A trion with unlike holes: a moment bootstrap for the energy, and which identities to add

Particles 1, 2 and 3 move with masses 4, 80 and 1 and charges 1, 1 and −1, and their centre of mass is at rest. The distances of 1 and 2 from 3 are a and b, and from each other u. Throughout, ∇² stands for Σ∇ᵢ²/mᵢ and ∇f·∇g for Σ∇ᵢf·∇ᵢg/mᵢ, summed over the moving particles. E is the ground-state energy. In units with ħ = 1, in which the Coulomb energy of unit charges at unit distance is 1,
  H = −∇²/2 + V, with V = −1/a − 1/b + 1/u.
A large variational calculation gives E ≈ −0.504048 (computed), and the continuum starts at −40/81. The task is to prove a lower bound without a basis set.

The configurations are |a − b| ≤ u ≤ a + b. The cosines of the triangle's angles at 1, 2 and 3 are c₁ = (a² + u² − b²)/(2au), c₂ = (b² + u² − a²)/(2bu) and c = (a² + b² − u²)/(2ab). The lowest state is unique and has no nodes, so it is a function of a, b and u. With Δ = ∇²,
  |∇a|² = 5/4, |∇b|² = 81/80, |∇u|² = 21/80, ∇a·∇b = c, ∇a·∇u = c₁/4, ∇b·∇u = c₂/80, Δa = 5/(2a), Δb = 81/(40b), Δu = 21/(40u).

Let ψ be the lowest state, ⟨X⟩ the mean of X with weight |ψ|², and g = ∇ ln ψ. For any function f, ⟨f(H − E)⟩ = 0, which after integrating by parts reads
  ⟨f|g|²/2 + f(V − E) − Δf/4⟩ = 0.
For any vector field Y, integrating by parts gives
  ⟨Y·g + div Y/2⟩ = 0,
where div(h∇v) = ∇h·∇v + hΔv. Here Y and ∇f must stay bounded near the charges, have no jumps, and grow at most like a power, so that no boundary term is left. The bootstrap keeps a few of these identities, forgets that they come from a wave function, and allows any probability distribution of the configuration and of g that satisfies them. The bound is the lowest energy of any allowed distribution. An identity that this distribution already satisfies can't improve it alone. One that it violates may not either, if other distributions tie with it. To prove a bound, add the identities with multipliers, so that f and Y become sums, and κ multiplies the virial theorem, ⟨|g|²/2 − V′/2⟩ = 0, where V′ is the derivative of V with respect to a dilation, which multiplies each term by its degree in length. Completing the square in g gives
  ⟨f(V − E) − κV′/2 − Δf/4 + div Y/2 − |Y|²/(2(f + κ))⟩ ≤ 0, provided that f ≥ 0 and f + κ ≥ 0.
So if the function in these brackets is nowhere negative with E₀ in place of E, then (E − E₀)⟨f⟩ ≥ 0, and E ≥ E₀. “Proved” means that this was verified rigorously for all configurations by Bernstein subdivision. Proved bounds are rounded down, and the gaps and their percentages come from the bounds and E as printed. Limits are for ε → 0⁺, and a vanishing probability can still add to a mean that is large there. The distributions are rounded, so they meet even the kept identities only to within about 3% of their terms.

Each round scans a list of 28 simple identities for single additions, taking each f with its matching Y. It also looks for groups, by adding all the identities up to some degree and, if they gain, dropping the least useful in turn. It sets aside additions that gain too little, are numerically doubtful, or would bring more than 8 new identities or 20 in all. Of the rest it keeps the one with the largest estimate of ln(old gap/new gap)/(n + 1), even if another has a better bound. Here n is the number of identities added, and the gap is to the computed E. Any other additions shown are picked afterwards, and only if their bounds are worse and don't nearly tie. The tests on the distributions also come afterwards, and play no part in the choice.

Start with (1), (2) and (3):
  (1) f = 1: ⟨|g|²⟩/2 − ⟨1/a⟩ − ⟨1/b⟩ + ⟨1/u⟩ − E = 0.
  (2) Y = ∇a: ⟨∇a·g⟩ + 5⟨1/a⟩/4 = 0.
  (3) Y = ∇b: ⟨∇b·g⟩ + 81⟨1/b⟩/80 = 0.
With f = 1 and Y = 0.8∇a + 0.99∇b, E ≥ −1.69 is proved, which leaves a gap of 1.2 to the computed E.
The allowed distribution with the lowest energy is about this one (computed), which no wave function has:
  probability 1 at a = 1/ε + 2, b = 2, u = 1/ε (particle 1 far away, in line on the same side of 3), with g = −0.8∇a − 0.99∇b
  probability 1.6ε at a = ε, b = 2 + ε, u = 2 (particle 1 at 3, in line on the same side of 3), with g = −0.8∇a − 0.99∇b
  probability 1.3ε at a = 2 + ε, b = ε, u = 2 (particle 2 at 3, in line on the same side of 3), with g = −0.8∇a − 0.99∇b

Round 1. Some of the candidate identities, tested on this distribution with E = −1.69:
  (4) f = u: ⟨u|g|²⟩/2 − 21⟨1/u⟩/160 + 1 − ⟨u/a⟩ − ⟨u/b⟩ − E⟨u⟩ = 0.
    Here the left side tends to +∞.
  (5) Y = u∇b: ⟨u∇b·g⟩ + 81⟨u/b⟩/80 + ⟨c₂⟩/160 = 0.
    Here the left side tends to −∞.
  (6) Y = b∇a: ⟨b∇a·g⟩ + 5⟨b/a⟩/4 + ⟨c⟩/2 = 0.
    Here the left side is −3.98 + 4.00 + 0.50 ≈ 0.52.
  (7) Y = b∇b: ⟨b∇b·g⟩ + 243/160 = 0.
    Here the left side is −3.60 + 1.52 ≈ −2.08.
  (8) f = a: ⟨a|g|²⟩/2 − 5⟨1/a⟩/8 − 1 − ⟨a/b⟩ + ⟨a/u⟩ − E⟨a⟩ = 0.
    Here the left side tends to +∞.
  (9) f = b: ⟨b|g|²⟩/2 − 81⟨1/b⟩/160 − 1 − ⟨b/a⟩ + ⟨b/u⟩ − E⟨b⟩ = 0.
    Here the left side is 3.38 − 0.91 − 1.00 − 3.20 + 0 + 3.38 ≈ 1.65.
  (10) Y = a∇b: ⟨a∇b·g⟩ + 81⟨a/b⟩/80 + ⟨c⟩/2 = 0.
    Here the left side tends to −∞.
  (11) Y = ∇u: ⟨∇u·g⟩ + 21⟨1/u⟩/80 = 0.
    Here the left side is −0.188 + 0 ≈ −0.188.
Adding identities to those kept so far would give (computed):
  (6), (7) and (9): no gain (meaning under about 1% of what is left to gain)
  (11): no gain
  (4), (5), (6), (7), (8) and (10): E ≥ −0.63
Keep (4), (5), (6), (7), (8) and (10). Leaving one of them out would give, for example (computed):
  (4), (5), (6), (7) and (8) alone: E ≥ −0.72
  (4), (5), (6), (8) and (10) alone: E ≥ −1.02
With f = 1 + a + 1.32u and Y = (1.5 + 1.15b)∇a + (1.3 + a − 1.2b + 1.4u)∇b, E ≥ −0.629 is proved, which leaves a gap of 0.12.
The allowed distribution with the lowest energy is about this one (computed), which no wave function has:
  probability 0.623 at a = 0.74, b = 1.65, u = 1.75 (85° apart as seen from 3), with g = −0.839∇a − 0.62∇b
  probability 0.37 at a = 3.15, b = 0.7, u = 2.45 (in line on the same side of 3), with g = −0.312∇a − 0.953∇b
  probability 0.007 at a = 2, b = 11, u = 9 (in line on the same side of 3), with g = −0.951∇a − 0.18∇b
  probability 0.41ε² at a = 1/ε², b = 1/ε² + 1/ε, u = 1/ε (both far away, in line on the same side of 3), with g = −1.15∇a + 0.2∇b

Round 2. Some of the candidate identities, tested on this distribution with E = −0.629:
  (12) The virial theorem, from ⟨[H, G]⟩ = 0 for the generator G of dilations: ⟨|g|²⟩/2 − ⟨1/a⟩/2 − ⟨1/b⟩/2 + ⟨1/u⟩/2 = 0.
    Here the left side is 0.731 − 0.481 − 0.453 + 0.254 ≈ 0.051.
  (13) Y = u∇a: ⟨u∇a·g⟩ + 5⟨u/a⟩/4 + ⟨c₁⟩/8 = 0.
    Here the left side is −2.50 + 2.24 + 0.07 ≈ −0.19.
  (14) Y = b∇u: ⟨b∇u·g⟩ + 21⟨b/u⟩/80 + ⟨c₂⟩/160 = 0.
    Here the left side is 0.039 + 0.184 + 0.001 ≈ 0.224.
  (11) as above.
    Here the left side is −0.072 + 0.133 ≈ 0.061.
  (15) Y = a∇a: ⟨a∇a·g⟩ + 15/8 = 0.
    Here the left side is −2.60 + 1.88 ≈ −0.72.
Adding identities to those kept so far would give (computed):
  (12): E ≥ −0.622
  (13): E ≥ −0.621
  (14): no gain
  (11): E ≥ −0.620
  (13) and (15): E ≥ −0.586
Keep (13) and (15). With f = 1 + 0.23a + 0.91u and Y = (0.95 − 0.4a + 0.44b + 0.38u)∇a + (1 + 0.7a − 0.5b + 0.5u)∇b, E ≥ −0.589 is proved, which leaves a gap of 0.085.

Round 3. Some of the candidate identities:
  (16) f = bu: ⟨bu|g|²⟩/2 − 21⟨b/u⟩/160 − 81⟨u/b⟩/160 − ⟨bu/a⟩ + ⟨b⟩ − ⟨u⟩ − ⟨c₂⟩/160 − E⟨bu⟩ = 0.
  (17) Y = bu∇a: ⟨bu∇a·g⟩ + 5⟨bu/a⟩/4 + ⟨bc₁⟩/8 + ⟨uc⟩/2 = 0.
  (18) f = a²: ⟨a²|g|²⟩/2 − 15/8 − ⟨a²/b⟩ + ⟨a²/u⟩ − ⟨a⟩ − E⟨a²⟩ = 0.
  (19) Y = a²∇b: ⟨a²∇b·g⟩ + 81⟨a²/b⟩/80 + ⟨ac⟩ = 0.
  (20) Y = au∇u: ⟨au∇u·g⟩ + 63⟨a⟩/160 + ⟨uc₁⟩/8 = 0.
Adding identities to those kept so far would give (computed):
  (16), (17), (18), (19) and (20): E ≥ −0.556
  (14): E ≥ −0.583
  (9): E ≥ −0.583
Keep (16), (17), (18), (19) and (20). Leaving one of them out would give, for example (computed):
  (16), (17), (18) and (19) alone: E ≥ −0.570
With f = 1 − 0.03a + 0.78u + 0.202a² + 0.012bu and Y = (0.81 − 0.1a + 0.29b + 0.34u + 0.01bu)∇a + (1 + 0.6a − 0.3b + 0.18u + 0.2a²)∇b + 0.127au∇u, E ≥ −0.558 is proved, which leaves a gap of 0.054.
One more round was tried, but did not end in a better proved bound.

With 16 identities, the gap is 4.5% of the first one.